An electron in a three-quarter disc with a harmonic potential: local-energy bounds

In effective atomic units, H = −½∇² + 0.125r² acts in the 2D continuum region r < 3, 0 < φ < 3π/2, with ψ = 0 at r = 3 and ψ = 0 on the flat part of the boundary. The wave function is regular at r = 0. Bound E, the lowest level with the angular factor sin(2φ/3), from both sides. Levels are counted within that sector.

Bounds, including intermediate ones, are rounded outwards (lower ones down, upper ones up). Gaps and shortfalls come from the printed numbers.

Since 0.125r² ≥ 0, and the lowest level without it is at least 0.633, E ≥ 0.6330.

The angular factor is an eigenfunction of the angular Laplacian with eigenvalue −4/9. Put r = 3x and write the radial function as r^(2/3) f(x). On 0 < x < 1,
  Hf = [−12x f″ − 28f′ + 243x³ f]/(216x).
The boundary condition is f(1) = 0. If f > 0 inside, E lies between the extremes of the local energy e = Hf/f (Barta). For e to stay finite, f needs f′(0) = 0 and f″(1) = −(7/3)f′(1).

For f = a₀ + a₁x + a₂x² + a₃x³ that means a₁ = 0, a₀ + a₁ + a₂ + a₃ = 0 and 7a₁ + 20a₂ + 39a₃ = 0, so f = 19 − 39x² + 20x³ = (1 − x)(19 + 19x − 20x²). Then e = (1040 + 1539x² + 1539x³ − 1620x⁴)/(1368 + 1368x − 1440x²), which is least near x = 0.17 and greatest at x = 1, so 0.69 ≤ E ≤ 1249/648.

Degree 4 allows:
  f = (1 − x)(9 + 9x − 20x² + 8x³) = 9 − 29x² + 28x³ − 8x⁴,
  f′ = −58x + 84x² − 32x³,
  f″ = −58 + 168x − 96x²,
  216x·Hf = 2320x − 4368x² + 4235x³ − 7047x⁵ + 6804x⁶ − 1944x⁷,
  e = (2320 − 2048x + 2187x² + 2187x³ − 4860x⁴ + 1944x⁵)/(1944 + 1944x − 4320x² + 1728x³).
Expand both polynomials in x^j(1 − x)^(5 − j):
j | numerator | denominator | ratio
0 | 2320 | 1944 | 1.193
1 | 9552 | 11664 | 0.819
2 | 17195 | 22896 | 0.751
3 | 19660 | 19872 | 0.989
4 | 9483 | 7992 | 1.187
5 | 1730 | 1296 | 1.335
The denominators are positive, so f has no other zero and e is a weighted mean of the ratios. Rows 2 and 5 prove 0.751 ≤ E ≤ 1.335. Subdivision sharpens that to 0.876 ≤ E ≤ 1.335, with e least near x = 0.35.

Degree 6 does better:
  f = (1 − x)(10 + 10x − 15x² − 17x³ + 26x⁴ − 8x⁵) = 10 − 25x² − 2x³ + 43x⁴ − 34x⁵ + 8x⁶,
  f′ = −50x − 6x² + 172x³ − 170x⁴ + 48x⁵,
  f″ = −50 − 12x + 516x² − 680x³ + 240x⁴,
  216x·Hf = 2000x + 312x² − 8578x³ + 12920x⁴ − 10299x⁵ − 486x⁶ + 10449x⁷ − 8262x⁸ + 1944x⁹,
  e = (2000 + 2312x − 6266x² + 6654x³ − 3645x⁴ − 4131x⁵ + 6318x⁶ − 1944x⁷)/(2160 + 2160x − 3240x² − 3672x³ + 5616x⁴ − 1728x⁵).
Expand both polynomials in x^j(1 − x)^(7 − j):
j | numerator | denominator | ratio
0 | 2000 | 2160 | 0.926
1 | 16312 | 17280 | 0.944
2 | 49606 | 55080 | 0.901
3 | 80004 | 88128 | 0.908
4 | 76551 | 77328 | 0.990
5 | 38878 | 38448 | 1.011
6 | 10279 | 10584 | 0.971
7 | 1298 | 1296 | 1.002
Rows 2 and 5, rounded outwards, prove 0.900 ≤ E ≤ 1.012. Subdivision sharpens that to 0.924 ≤ E ≤ 1.002, with e least near x = 0.25.

The next level in the sector is Δ ≈ 1.79 higher. Polynomials fitted to flatten e about a numerical solution's energy, checked exactly, give:
degree | lower | upper | gap/Δ | seconds
5 | 0.87 | 1.04 | 0.095 | 0.008
7 | 0.942 | 0.955 | 0.0073 | 0.01
9 | 0.94804 | 0.94852 | 2.7e-4 | 0.02
11 | 0.948268 | 0.948284 | 8.9e-6 | 0.02
14 | 0.948276431 | 0.948276514 | 4.6e-8 | 0.03

At E ≈ 0.9483 the eigenfunction's series begins 1 − 2.56x² + 3.00x⁴, and f/10 begins 1 − 2.5x² − 0.2x³ + 4.3x⁴ − 3.4x⁵. The printed f of degree 6 has ⟨r⟩ ≈ 1.452, against 1.440 for the eigenfunction (both uncertified). Its bounds are 0.044 Δ apart, while its mean energy is only 1.3e-4 Δ above E (from unrounded values). The comparison bound falls short of the best upper bound by 0.18 Δ (potential's minimum).

Local-energy bounds on the same level as the outer wall moves:
outer wall's r | lower | upper
2.1 | 1.4549 | 1.4550
2.7 | 1.0431 | 1.0432
3 | 0.9482 | 0.9483
3.9 | 0.8456 | 0.8457